Cutting a 12-site piece of the triangular lattice into fragments: lower bounds in the attractive Hubbard model

The sites, with one orbital each, lie on a triangular grid:

 1   2   3
   4   5   6
 7   8   9  10
  11  12

The 23 nearest-neighbour bonds are 1–2–3, 4–5–6, 7–8–9–10, 11–12, 1–4, 2–4, 2–5, 3–5, 3–6, 4–7, 4–8, 5–8, 5–9, 6–9, 6–10, 7–11, 8–11, 8–12 and 9–12. The Hamiltonian is H = −t Σ hᵢⱼ + U Σ nᵢ↑nᵢ↓, where hᵢⱼ = Σσ (c†ᵢσ cⱼσ + h.c.) hops along a bond. Here t = 1 and U = −4, so energies are in units of t.

We bound E₀, the lowest energy of this finite lattice model with 12 electrons, using interacting pieces of at most four sites.

Bounds are rounded outwards (lower ones down, upper ones up, after a tiny safety margin that can shift even round values). Gaps and percentages come from the printed numbers.

From above, the best determinant found gives −32.881 and a Lanczos vector of spin 0 over 853,776 determinants gives E₀ ≤ −34.409, with a hopping energy of −16.6. For a lower bound, put xᵢ = nᵢ − 1 and qᵢ = xᵢ²/2. Since Σxᵢ = 0, the on-site terms equal −4Σqᵢ, and any multiple μΣxᵢ can be subtracted. If H is cut into pieces, E₀ is at least the sum of their lowest eigenvalues, each taken over all electron numbers N and spins S (Anderson's bound).

Start with the bonds. Each term is shared equally among those of the 23 pieces that contain it. Here μ = 0. Like pieces share a row.

piece | how many | N, S | energy ≥
−h₁₂ − 2q₁ − q₂ | 2 | 2, 0 | −2.8861
−h₁₄ − 2q₁ − 0.8q₄ | 2 | 2, 0 | −2.8190
−h₂₃ − q₂ − (4/3)q₃ | 2 | 2, 0 | −2.6667
−h₂₄ − q₂ − 0.8q₄ | 2 | 2, 0 | −2.5001
−h₂₅ − q₂ − (2/3)q₅ | 2 | 2, 0 | −2.4597
−h₃₅ − (4/3)q₃ − (2/3)q₅ | 4 | 2, 0 | −2.5616
−h₄₅ − 0.8q₄ − (2/3)q₅ | 4 | 2, 0 | −2.4001
−h₄₇ − 0.8q₄ − (4/3)q₇ | 2 | 2, 0 | −2.6033
−h₅₈ − (2/3)(q₅ + q₈) | 1 | 2, 0 | −2.3610
−h₇,₁₁ − (4/3)(q₇ + q₁₁) | 2 | 2, 0 | −2.7749

So E₀ ≥ −2×2.8861 − 2×2.8190 − 2×2.6667 − 2×2.5001 − 2×2.4597 − 4×2.5616 − 4×2.4001 − 2×2.6033 − 2.3610 − 2×2.7749 = −59.6274. The pieces' ground states disagree: ⟨q₄⟩ is 0.295 in {4, 5} but 0.333 in {1, 4} (the symmetry-averaged trial state has 0.348). Moving a little of a term to the piece where it contributes the higher energy raises the sum.

The next table tunes the shares, then adds a free-electron piece that spans the whole graph (its minimum is −Σ|one-electron levels|), and then lets overlapping pieces trade terms Sᵢ·Sⱼ, xᵢxⱼ and longer hops that cancel in the sum. Each entry has its own tuned μ.

pieces | how many | sites in each | equal | tuned | free piece | trades | gap/hopping energy | seconds
bonds | 23 | 2 | −59.63 | −59.54 | −41.52 | −41.52 | 43% | 2.0
connected triples | 52 | 3 | −47.66 | −41.68 | −39.34 | −39.16 | 29% | 8.8
triangles | 12 | 3 | −42.63 | −41.72 | −39.42 | −39.38 | 30% | 1
connected sets of four | 114 | 4 | −46.07 | −37.95 | −37.64 | −37.38 | 18% | 160
fused triangles (joined in pairs where they share a bond) | 13 | 4 | −40.29 | −37.95 | −37.66 | −37.45 | 18% | 2.3

For the connected sets of four, the three steps remove 70%, 3% and 2% of the equal shares' gap.

Here is a whole certificate on the fused triangles, with the shares from the column “free piece” rounded. Here μ = 0.4. Two pieces are left with no terms. Copies are images under the symmetry (1↔10, 2↔6, 4↔9, 7↔12). A piece's slack is its mean in the symmetry-averaged trial state less its bound.

piece | copies | N, S | energy ≥ | slack
−0.95h₁₂ − 0.8h₁₄ − 0.6h₂₄ − 0.3h₂₅ − 0.25h₄₅ − 4q₁ − 2.95q₂ − 1.8q₄ + 0.15q₅ − 0.35x₁ − 0.3x₂ − 0.25x₄ + 0.05x₅ | 2 | 3, 1/2 | −5.836 | 0.336
−0.05(h₂₃ + h₂₄ + h₂₅) − 0.25q₂ − 0.05q₄ − 0.15q₅ | 2 | tie, 2 to 6 electrons | −0.329 | 0.071
−0.75(h₂₃ + h₃₆) − 0.4(h₂₅ + h₅₆) − 0.65h₃₅ − 0.8(q₂ + q₆) − 4q₃ − 1.9q₅ − 0.05(x₂ + x₆) − 0.35x₃ − 0.25x₅ | 1 | 4, 0 | −5.359 | 0.506
−0.2(h₄₅ + h₄₇ + h₄₈) − 0.15(h₅₈ + h₇₈) − 1.15q₄ − 0.5q₅ − 0.05q₇ − 0.9q₈ − 0.1x₄ − 0.05x₈ | 2 | 2, 0 | −1.776 | 0.272
−0.1(h₄₅ + h₄₈ + h₅₉ + h₈₉) − 0.15h₅₈ − 0.05(q₄ + q₉) − 1.1q₅ − 0.8q₈ − 0.05(x₅ + x₈) | 1 | 2, 0 | −1.241 | 0.188
−0.5(h₄₇ + h₇,₁₁) − 0.25h₄₈ − 0.4h₇₈ − 0.2h₈,₁₁ − 0.95q₄ − 3.5q₇ − 0.5q₈ − 0.2q₁₁ − 0.3x₇ − 0.1x₈ − 0.05x₁₁ | 2 | 2, 0 | −3.566 | 0.262
−0.2(h₇₈ + h₈,₁₂) − 0.45(h₇,₁₁ + h₁₁,₁₂) − 0.35h₈,₁₁ − 0.45(q₇ + q₁₂) − 0.4q₈ − 3.6q₁₁ − 0.05(x₇ + x₁₂) − 0.15x₈ − 0.3x₁₁ | 1 | 6, 0 | −3.299 | 0.216
−0.05(h₁₂ + h₆,₁₀ + h₇,₁₁ + h₁₁,₁₂) − 0.2(h₁₄ + h₂₃ + h₃₆ + h₉,₁₀) − 0.35(h₂₄ + h₃₅ + h₆₉) − 0.25(h₂₅ + h₅₆ + h₇₈ + h₈,₁₁ + h₈,₁₂) − 0.45(h₄₅ + h₄₈ + h₅₉ + h₈₉) − 0.3(h₄₇ + h₉,₁₂) − 0.55h₅₈ − 0.05(x₁ + x₂ + x₃ + x₄ + x₆ + x₇ + x₉ + x₁₀ + x₁₂) − 0.2x₅ + 0.1x₈ | 1 | free | −4.985 | 0.696

So E₀ ≥ −2×5.836 − 2×0.329 − 5.359 − 2×1.776 − 1.241 − 2×3.566 − 3.299 − 4.985 = −37.898. The slacks of all copies add up to 3.488, which is this certificate's gap up to rounding, and 20% of that lies in the free piece. The best entry in the table of all the cuts gives −37.38 ≤ E₀ ≤ −34.409.